The transverse-field Ising model on a 10-site fragment of the body-centred cubic lattice, at Γ = 1.5

With Pauli matrices on 10 sites, H = C − Γ Σ Xᵢ and C = Σ J ZᵢZⱼ over 16 bonds:
J = 1 on 1–6, 1–7, 2–6, 2–8, 3–6, 3–7, 3–8, 3–9, 4–7, 4–9, 5–8, 5–9, 6–10, 7–10, 8–10, 9–10
Bound the lowest energy E₀.

Bounds are rounded outwards (lower ones down, upper ones up), and the values g(b) are rounded down before they are summed. Errors come from the printed bounds.

C is least, −16, in 2 configurations, such as {6,7,8,9} down. So −16 − 10×1.5 = −31 ≤ E₀ ≤ −16. Give each site half of its bonds' energy, of size at most ½Σ|J|. Xᵢ anticommutes with that, so E₀ ≥ −4×√(1.5² + 1²) − 6×√(1.5² + 2²) ≥ −22.212.

No off-diagonal element is positive, so E₀ ≥ min Hψ/ψ over configurations, for any ψ > 0 (Barta). Take ψ = r^(C/2) with r = 0.755. If flipping site i raises C by 2bᵢ, then Hψ/ψ = Σ g(bᵢ) with g(b) = −b/2 − 1.5×0.755ᵇ, which is at least −2.488 at b = 4, −1.856 at 2, −1.5 at 0, −1.632 at −2, −2.617 at −4. The worst configuration at each value of C:
C | configurations | down spins of the worst | Hψ/ψ
−16 | 2 | {6,7,8,9} | 6g(4) + 4g(2) ≥ −22.352
−12 | 8 | {1,6,7,8,9} | 4g(4) + 5g(2) + g(−2) ≥ −20.864
−8 | 48 | {6,7,8} | 3g(4) + 4g(2) + 2g(0) + g(−4) ≥ −20.505
−4 | 216 | {1,2,3,4} | g(4) + 5g(2) + 2g(0) + g(−2) + g(−4) ≥ −19.017
0 | 476 | {6,7} | 2g(4) + g(2) + 4g(0) + g(−2) + 2g(−4) ≥ −19.698
4 | 216 | {1,2,4} | 3g(2) + 2g(0) + 3g(−2) + 2g(−4) ≥ −18.698
8 | 48 | {6} | g(4) + 2g(0) + 4g(−2) + 3g(−4) ≥ −19.867
12 | 8 | {1} | g(2) + 5g(−2) + 4g(−4) ≥ −20.484
16 | 2 | {} | 4g(−2) + 6g(−4) ≥ −22.23
So Barta's bound is E₀ ≥ −22.352.

The eigenvector certifies −19.91005 ≤ E₀ ≤ −19.91004. It has mean X ≈ 0.53, and weight ≈ 0.46 on the 2 minima of C. Optimized Barta and Rayleigh bounds, with sizes counted after symmetry, and errors from that upper end relative to the 3.91004 that it gains below −16:
  log ψ ∝ C (1 parameter): −22.330 (62%) and −19.504 (10%)
  a weight per bond (2 parameters): −22.117 (56%) and −19.510 (10%)
  + ZᵢZⱼ at distance 2 (7 parameters): −20.476 (14%) and −19.789 (3.1%)
  + all ZᵢZⱼ (9 parameters): −20.359 (11%) and −19.822 (2.3%)
  + any function of each bᵢ (13 parameters): −20.069 (4.1%) and −19.888 (0.56%)
Minimizing ⟨H⟩ subject only to ⟨O†O⟩ ≥ 0 needs no enumeration. It gives −20.320 (10%; 30 moments) with O spanned by 1 and single Paulis, −20.320 (10%; 51 moments) with bond ZZ too and −19.960 (1.3%; 244 moments, 0.3 s) with all bond strings.

The two simple lower bounds at other fields, each retuned:
Γ | anticommutation ≥ | r | Barta ≥ | E₀ ≤
0.25 | −16.22 | 0.482 | −16.32 | −16.10
1 | −19.08 | 0.688 | −19.24 | −17.73
3 | −34.29 | 0.854 | −34.33 | −31.59
10 | −101.39 | 0.9515 | −101.40 | −100.40